Lowest level of a polyomino of 16 squares with free and hard walls

· · · A B ·
· · C D E F
G H I J · ·
K L M N O ·
· · P · · ·

In the union of these 16 unit squares, a particle has the energy ∫|∇ψ|² + ∮αψ², so that ∂ψ/∂n + αψ = 0 on the boundary. Here α = ∞ (hard, ψ = 0) along the bottom of KL and the left of P; and α = 0 (free, or Neumann) on every other wall. Bound the lowest eigenvalue λ, in the continuum. How does λ respond to a change of one wall?

Bounds are rounded outwards (lower ones down, upper ones up). Gaps come from the printed bounds.

Along a straight run of squares, the energy per unit probability is at least the lowest level of an interval with the same length and end coefficients.

direction | runs | length | α at the ends | level ≥
along x | AB | 2 | 0, 0 | 0
along x | CDEF, GHIJ | 4 | 0, 0 | 0
along x | KLMNO | 5 | 0, 0 | 0
along x | P | 1 | 0, ∞ | 2.4674
along y | ADJN, CIMP | 4 | 0, 0 | 0
along y | BE | 2 | 0, 0 | 0
along y | F, O | 1 | 0, 0 | 0
along y | GK, HL | 2 | 0, ∞ | 0.6168

No square's two runs are cheaper than A's, so slicing gives only λ ≥ 0.

From above, try a piecewise bilinear ψ with these corner values:

 ·  ·  · 16 16 17  ·
 ·  · 11 14 16 17 18
 3  4  8 11 14 17 18
 2  3  5  8  9  9  ·
 0  0  0  5  9  9  ·
 ·  ·  0  1  ·  ·  ·

Summed over A to P, ∫|∇ψ|² = (16 + 6 + 108 + 76 + 34 + 6 + 12 + 82 + 108 + 124 + 40 + 106 + 196 + 60 + 0 + 94)/6 = 178 and ∫ψ² = (8656 + 9804 + 4410 + 6844 + 9232 + 11028 + 330 + 940 + 2358 + 4030 + 76 + 196 + 826 + 2190 + 2916 + 124)/36 = 5330/3. So λ ≤ 267/2665 ≤ 0.1002.

Hersch's method gives each shared edge its own number p, and adds p∫ψ² over that edge to the energy on one side and −p∫ψ² on the other, which changes nothing in total. Each square then separates into intervals with these Robin coefficients at their ends (α at walls), and λ is at least the lowest square's level. The table gives each interval's two coefficients and its ground state, with rounded constants and coordinates measured within the square, and adds up the exact levels, each rounded down.

square | x ends: ground state | y ends: ground state | level ≥
A | (0, −0.068): cosh(0.264x) | (0.161, 0): cos(0.391(1−y)) | −0.0696 + 0.1527 = 0.0831
B | (0.068, 0): cos(0.258(1−x)) | (0.016, 0): cos(0.126(1−y)) | 0.0664 + 0.0159 = 0.0823
C | (0, −0.239): cosh(0.509x) | (0.388, 0): cos(0.585(1−y)) | −0.2594 + 0.3426 = 0.0832
D | (0.239, −0.205): sinh(0.122x + 0.56) | (0.315, −0.161): cos(0.313y − 0.79) | −0.0149 + 0.0982 = 0.0833
E | (0.205, −0.085): cos(0.314x − 0.58) | (0, −0.016): cosh(0.127y) | 0.0986 − 0.0161 = 0.0825
F | (0.085, 0): cos(0.287(1−x)) | (0, 0): 1 | 0.0826
G | (0, −0.456): cosh(0.731x) | (0.787, 0): cos(0.786(1−y)) | −0.5345 + 0.6178 = 0.0833
H | (0.456, −0.616): cosh(0.682x + 0.81) | (0.676, 0): cos(0.740(1−y)) | −0.4650 + 0.5478 = 0.0828
I | (0.616, −0.233): cos(0.460x − 0.93) | (0.421, −0.388): sinh(0.359y + 1.3) | 0.2120 − 0.1290 = 0.0830
J | (0.233, 0): cos(0.465(1−x)) | (0.269, −0.315): cosh(0.364y + 0.95) | 0.2159 − 0.1328 = 0.0831
K | (0, −0.451): cosh(0.726x) | (∞, −0.787): sin(0.783y) | −0.5277 + 0.6124 = 0.0847
L | (0.451, −0.815): cosh(0.909x + 0.54) | (∞, −0.676): sin(0.955y) | −0.8268 + 0.9113 = 0.0845
M | (0.815, −0.575): sinh(0.460x + 0.64) | (1.409, −0.421): sin(0.544y + 0.37) | −0.2120 + 0.2955 = 0.0835
N | (0.575, −0.085): cos(0.615x − 0.75) | (0, −0.269): cosh(0.543y) | 0.3778 − 0.2950 = 0.0828
O | (0.085, 0): cos(0.287(1−x)) | (0, 0): 1 | 0.0826
P | (∞, 0): sin(πx/2) | (0, −1.409): cosh(1.54y) | 2.4674 − 2.3831 = 0.0843

Hence λ ≥ 0.0823, set by B. Subdividing tightens this. Each row below uses the optimal p on its grid for the lower bound, and Rayleigh–Ritz with piecewise biquadratic functions for the upper one. Graded parts grow as 1:3:5:… from both ends.

parts per side | numbers p | functions | lower | upper | gap/upper | time
1 | 20 | 82 | 0.0828 | 0.0908 | 8.8% | 7 ms
2 equal | 104 | 292 | 0.0862 | 0.0899 | 4.1% | 20 ms
4 graded | 464 | 1096 | 0.0882 | 0.0895 | 1.5% | 50 ms
8 graded | 1952 | 4240 | 0.08899 | 0.08933 | 0.38% | 0.2 s
16 graded | 8000 | 16672 | 0.089221 | 0.089310 | 0.10% | 1.0 s

With a single wall changed, the same two methods give these enclosures of λ, for seven of the 18 walls.

wall | α | lower | upper
bottom of KL | ∞ → 0 | 0.0579 | 0.0599
left of P | ∞ → 0 | 0.0786 | 0.0799
top of C | 0 → ∞ | 0.2088 | 0.2153
right of P | 0 → ∞ | 0.0985 | 0.0997
right of F | 0 → ∞ | 0.1917 | 0.1921
left of GK | 0 → ∞ | 0.09349 | 0.09365
top of F | 0 → ∞ | 0.2362 | 0.2407